Levels of a potential that changes its power, bounded by its classical partition function

In the continuum in three dimensions, H = −∇² + V(r) (ħ = 1, mass ½), with V(r) = 4√(1 + r⁴). Bound the lowest level E for ℓ = 0, 1, 2, 3, 5, 6 and 8, from integrals of the Boltzmann factor e^(−tV). Errors, in brackets, are relative to the kinetic energy.

Bounds are rounded outwards (lower ones down, upper ones up). Errors come from the printed numbers, unless stated otherwise.

Dividing out r^ℓ makes each of these levels a ground state in D = 3 + 2ℓ dimensions. There the classical partition function is Z = cJ/t^(D/2), with J = ∫r^(D−1) e^(−tV) dr and c = 2^(1−D)/Γ(D/2). Golden–Thompson gives e^(−tE) ≤ Z for every t (Symanzik's bound). One can instead bound the kinetic energy by the density's entropy (log-Sobolev), and then use Gibbs' variational principle. That raises the bound to E ≥ (D ln(e/2) − ln Z)/t, which is exact for an oscillator. For comparison, Hardy's inequality gives E ≥ min[V + 0.25(D − 2)²/r²]. From above, ψ = e^(−tV/2) has the energy ⟨V⟩ + 0.25t²⟨V′²⟩, where V′ = 8r³/√(1 + r⁴). Integrals are enclosed in interval arithmetic, and errors are measured from the middle of a validated node count's interval.

For ℓ = 0, D = 3, c = 1/(2√π) and 8.2129 < E < 8.2130, with a kinetic energy near 2.56.
- Hardy's inequality gives the minimum of V + 0.25/r², at r ≈ 0.64, so E ≥ 4.93 (128%).
- Symanzik, at t = 0.84: J ≈ 0.008560 and ln Z ≈ −5.765, so E ≥ 6.86 (53%).
- Log-Sobolev, at t = 0.59: J ≈ 0.032251, so tE is at least about 0.9206 + 3.9083, and E ≥ 8.184 (1.1%). Numerically, Gibbs' step causes 76% of the unrounded error.
- The trial state, at t = 0.55: ⟨V⟩ ≈ 5.7416 and ⟨V′²⟩ ≈ 33.9686, so E ≤ 8.311 (3.8%).

The log-Sobolev bound in the other sectors:
ℓ | c | t | J | ln Z | lower
1 | 1/(12√π) | 0.55 | 0.037631 | −4.8426 | 11.594 (0.47%)
2 | 1/(120√π) | 0.53 | 0.061903 | −5.9200 | 15.222 (0.22%)
3 | 1/(1680√π) | 0.52 | 0.128824 | −7.10555 | 18.9754 (0.099%)
5 | 1/(665280√π) | 0.512 | 0.959121 | −9.67077 | 26.6794 (0.025%)
6 | 1/(17297280√π) | 0.51 | 3.29408 | −10.99621 | 30.5862 (0.014%)
8 | 1/(17643225600√π) | 0.506 | 58.26020 | −13.629487 | 38.45788 (0.0046%)

The other two lower bounds, the trial state's upper bound, and the true level with its uncertified kinetic energy:
ℓ | Hardy | Symanzik | trial state | E between | ⟨T⟩
1 | 7.88 (82%) | 9.23 (53%) | 11.689 (1.6%) | 11.6151 and 11.6152 | 4.54
2 | 11.34 (59%) | 11.80 (52%) | 15.285 (0.74%) | 15.2361 and 15.2362 | 6.56
3 | 15.03 (46%) | 14.47 (52%) | 19.015 (0.36%) | 18.98389 and 18.98390 | 8.61
5 | 22.6 (32%) | 20.0 (53%) | 26.695 (0.098%) | 26.68253 and 26.68254 | 12.7
6 | 26.5 (28%) | 22.8 (53%) | 30.5958 (0.051%) | 30.58831 and 30.58832 | 14.7
8 | 34.4 (22%) | 28.5 (53%) | 38.4620 (0.017%) | 38.458748 and 38.458749 | 18.8

Hardy beats Symanzik for ℓ = 3, 5, 6 and 8, but never beats log-Sobolev here.